Freezing one spin at a time: a lower bound for a nine-site piece of the triangular lattice in the Hubbard model

The sites, with one orbital each, lie on a triangular grid:

 1   2   3   4
       5       6
         7   8   9

The 11 nearest-neighbour bonds are 1–2–3–4, 7–8–9, 2–5, 3–5, 4–6, 5–7, 6–8 and 6–9. The Hamiltonian is H = −t Σ hᵢⱼ + U Σ nᵢ↑nᵢ↓, where hᵢⱼ = Σσ (c†ᵢσ cⱼσ + h.c.) hops along a bond. Here t = 1 and U = 2, so energies are in units of t.

We bound E₀, the lowest energy of this finite lattice model with eight electrons, from below using only 9×9 matrices.

Bounds are rounded outwards (lower ones down, upper ones up), unless marked “about”. Gaps and percentages come from the printed numbers.

The one-electron levels are −2.607, −2.083, −1, −0.565, 0.309, 1, 1.233, 1.712 and 2, so eight free electrons close a shell below a gap of 0.874. Minimizing the one-body part and the interaction separately gives about −12.51. From above, the best determinant found, which breaks spin symmetry with |n↑ − n↓| up to 0.44, gives −8.906 and a Lanczos vector of spin 0 over 15,876 determinants gives E₀ ≤ −9.461, a correlation energy of 0.555.

Every multiplet has a state with four electrons of each spin. Write H = H↑ + H↓, where H↑ has the up spins' one-body terms and half of the interaction. The down electrons don't move in H↑ (a Falicov–Kimball model), so its minimum is found by freezing them on four sites, raising those by 1, and filling the lowest four levels. H↓ has the same minimum. There are 126 patterns, in 69 symmetry classes, and all were bounded in interval arithmetic in <0.01 s. These are the lowest eight and the highest two. A bond is cut if just one of its ends holds a frozen electron.

frozen on | equivalent patterns | bonds cut | moving electrons there | energy ≥
{3, 6, 7, 9} | 2 | 8 | 1.08 | −4.8986
{2, 4, 5, 9} | 2 | 8 | 1.07 | −4.8883
{2, 6, 7, 9} | 2 | 8 | 1.08 | −4.8840
{2, 3, 6, 9} | 2 | 7 | 1.14 | −4.8821
{1, 3, 5, 9} | 1 | 7 | 1.07 | −4.8797
{3, 5, 6, 9} | 2 | 7 | 1.21 | −4.8673
{1, 3, 6, 9} | 2 | 7 | 1.10 | −4.8669
{1, 3, 5, 6} | 2 | 8 | 1.04 | −4.8646
{1, 2, 3, 4} | 2 | 3 | 1.54 | −4.4876
{1, 2, 4, 7} | 1 | 6 | 1.67 | −4.3949

With {3, 6, 7, 9} frozen, the filled levels are −2.241, −1.642, −0.641 and −0.374, and the next is 0.839. Before rounding, the filled levels add up to the table's first energy, so E₀ ≥ 2×(−4.8986) = −9.7972. That closes 89% of the distance from −12.51 to the upper bound and leaves 61% of the correlation energy.

Nothing yet makes the frozen and the moving electrons share one density, as the two spins do at Sᶻ = 0 in any multiplet. Adding Σ wᵢ(nᵢ↑ − nᵢ↓) to H↑ and subtracting it from H↓ leaves H unchanged, and keeps the halves mirror images. A moving electron now pays wᵢ and a frozen one −wᵢ. The table gives mean densities per spin and site for the pattern above, each rounded on its own, and tuned values of w, with w₁ = 0.

equivalent sites | frozen | moving | trial state | w
1 | 0 | 0.65 | 0.50 | 0
2 | 0 | 0.46 | 0.47 | −0.06
3, 5 | 1/2 | 0.43 | 0.43 | −0.06
4, 7 | 1/2 | 0.48 | 0.49 | 0.05
6, 8 | 1/2 | 0.43 | 0.41 | −0.06
9 | 1 | 0.21 | 0.36 | −0.17

lowest patterns now | bonds cut | filled levels' sum ≥ | Σw over the pattern | energy ≥
{2, 4, 7, 9} | 9 | −4.9581 | −0.13 | −4.8281
{1, 3, 6, 7} | 9 | −4.8920 | −0.07 | −4.8220
{2, 4, 6, 7} | 8 | −4.8388 | −0.02 | −4.8188
{1, 3, 5, 6} | 8 | −4.9980 | −0.18 | −4.8180
{1, 3, 6, 8} | 8 | −4.9975 | −0.18 | −4.8175
{4, 5, 6, 8} | 7 | −4.9448 | −0.13 | −4.8148

So E₀ ≥ 2×(−4.8281) = −9.6562, and the gap shrinks by 42%, to 35% of the correlation energy. For other U and electron numbers N the same steps give:

U | N | a lowest pattern at w = 0 | bonds cut | E₀ ≥ | with tuned w | E₀ ≤ (determinant)
−4 | 8 | {2, 4, 7, 9} | 9 | −22.771 | −22.626 | −20.805
0.5 | 8 | {3, 6, 8, 9} | 5 | −11.750 | −11.661 | −11.602
4 | 8 | {1, 3, 5, 9} | 7 | −8.067 | −7.881 | −6.054
8 | 8 | {1, 3, 5, 9} | 7 | −6.254 | −5.933 | −3.671
16 | 8 | {1, 3, 5, 9} | 7 | −4.872 | −4.621 | −2.685
2 | 2 | {1} | 1 | −5.185 | −5.051 | −4.956
2 | 4 | {1, 4} | 3 | −9.167 | −8.567 | −8.324
2 | 6 | {1, 2, 9} | 4 | −10.411 | −9.895 | −9.312
2 | 10 | {2, 3, 5, 6, 8} | 7 | −7.811 | −6.965 | −6.140
2 | 12 | {2, 3, 4, 5, 6, 7} | 4 | −2.829 | −2.589 | −1.903
2 | 14 | {2, 3, 4, 5, 6, 7, 8} | 3 | 2.802 | 3.133 | 3.500